A particle on a graph of eight sites and nine bonds with one lead

A particle hops with amplitude −1 along the bonds 1–2, 2–3, 3–4, 3–5, 4–5, 4–6, 5–6, 6–7, 7–8, and along semi-infinite chains: one at site 4. The graph's sites have energies ε, and the chains' sites 0. Is the bottom of the spectrum, E₀, a bound state below the band edge −2?
  (a) ε = (3, 3, 3, 0, 0, 1, 0, 0)
  (b) ε = (0, 1, 0, 0, 0, 1, 0, 1)
  (c) ε = (1, 1, 1, 1, 1, 0, 0, 1)
  (d) ε = (0, 0, 0, 0, 0, 0, 0, 0)

Bounds are rounded outwards (lower ones down, upper ones up). Percentages come from the rounded numbers as printed.

(a) No hopping is positive, so for any positive ψ, H minus the ratios Hψ/ψ is a sum of squares. The least ratio is therefore a lower bound, even if ψ is not normalizable. Let ψ change by a factor x with each step out along a chain, where the ratio is then −x − 1/x. With x = 4/7 and ψ = (1, 3, 11, 30, 25, 19, 10, 5), Hψ on the graph is
  3 − 3 = 0, 9 − 1 − 11 = −3, 33 − 3 − 30 − 25 = −25, −11 − 25 − 19 − 120/7 = −505/7, −11 − 30 − 19 = −60, 19 − 30 − 25 − 10 = −46, −19 − 5 = −24, −10
The least ratio is −46/19 there and −65/28 outside, so E₀ ≥ −46/19 ≥ −2.4211.

For an upper bound, take x = 1/2 and ψ = (0, 1, 3, 9, 8, 6, 3, 1). A chain at site i has the amplitudes ψᵢx, ψᵢx², …, which add ψᵢ²x²/(1 − x²) to the squared norm and −2ψᵢ²x/(1 − x²) to the energy. Over the chains Σψᵢ² = 81, so ⟨H⟩ = [−2(3 + 27 + 24 + 72 + 54 + 48 + 18 + 3) + 3 + 27 + 36 − 81·(4/3)]/[201 + 81·(1/3)] = −45/19 ≤ −2.3684. As that is below −2, the particle binds.

Hence −2.4211 ≤ E₀ ≤ −2.3684, a gap of 14% of the trial state's binding energy (2.3684 − 2 = 0.3684). Numerically (uncertified) E₀ ≈ −2.3793, so the lower bound has 79% of the slack.

(b) With x = 4/9 and ψ = (3, 6, 19, 24, 21, 14, 6, 2), Hψ is
  −6, 6 − 3 − 19 = −16, −6 − 24 − 21 = −51, −19 − 21 − 14 − 32/3 = −194/3, −19 − 24 − 14 = −57, 14 − 24 − 21 − 6 = −37, −14 − 2 = −16, 2 − 6 = −4
The least ratio is −19/7 there and −97/36 outside, so E₀ ≥ −19/7 ≥ −2.7143.

For an upper bound, take x = 4/9 and ψ = (1, 2, 7, 9, 8, 5, 2, 1). Over the chains Σψᵢ² = 81, so ⟨H⟩ = [−2(2 + 14 + 63 + 56 + 72 + 45 + 40 + 10 + 2) + 4 + 25 + 1 − 81·(72/65)]/[229 + 81·(16/65)] ≤ −2.6822. As that is below −2, the particle binds.

Hence −2.7143 ≤ E₀ ≤ −2.6822, a gap of 4.7% of the trial state's binding energy (2.6822 − 2 = 0.6822). Numerically E₀ ≈ −2.6870, so the lower bound has 85% of the slack.

(c) With x = 5/8 and ψ = (2, 5, 13, 20, 17, 22, 12, 4), Hψ is
  2 − 5 = −3, 5 − 2 − 13 = −10, 13 − 5 − 20 − 17 = −29, 20 − 13 − 17 − 22 − 25/2 = −89/2, 17 − 13 − 20 − 22 = −38, −20 − 17 − 12 = −49, −22 − 4 = −26, 4 − 12 = −8
The least ratio is −38/17 there and −89/40 outside, so E₀ ≥ −38/17 ≥ −2.2353.

For an upper bound, take x = 2/3 and ψ = (1, 2, 5, 7, 6, 8, 4, 1). Over the chains Σψᵢ² = 49, so ⟨H⟩ = [−2(2 + 10 + 35 + 30 + 42 + 56 + 48 + 32 + 4) + 1 + 4 + 25 + 49 + 36 + 1 − 49·(12/5)]/[196 + 49·(4/5)] = −433/196 ≤ −2.2091. As that is below −2, the particle binds.

Hence −2.2353 ≤ E₀ ≤ −2.2091, a gap of 13% of the trial state's binding energy (2.2091 − 2 = 0.2091). Numerically E₀ ≈ −2.2176, so the lower bound has 68% of the slack.

(d) With x = 3/7 and ψ = (3, 6, 14, 18, 16, 14, 6, 3), Hψ is
  −6, −3 − 14 = −17, −6 − 18 − 16 = −40, −14 − 16 − 14 − 54/7 = −362/7, −14 − 18 − 14 = −46, −18 − 16 − 6 = −40, −14 − 3 = −17, −6
The least ratio is −23/8 there and −58/21 outside, so E₀ ≥ −23/8 = −2.875.

For an upper bound, take x = 2/5 and ψ = (1, 3, 7, 9, 8, 7, 3, 1). Over the chains Σψᵢ² = 81, so ⟨H⟩ = [−2(3 + 21 + 63 + 56 + 72 + 63 + 56 + 21 + 3) − 81·(20/21)]/[263 + 81·(4/21)] = −5552/1949 ≤ −2.8486. As that is below −2, the particle binds.

Hence −2.875 ≤ E₀ ≤ −2.8486, a gap of 3.1% of the trial state's binding energy (2.8486 − 2 = 0.8486). Numerically E₀ ≈ −2.8496, so the lower bound has 96% of the slack.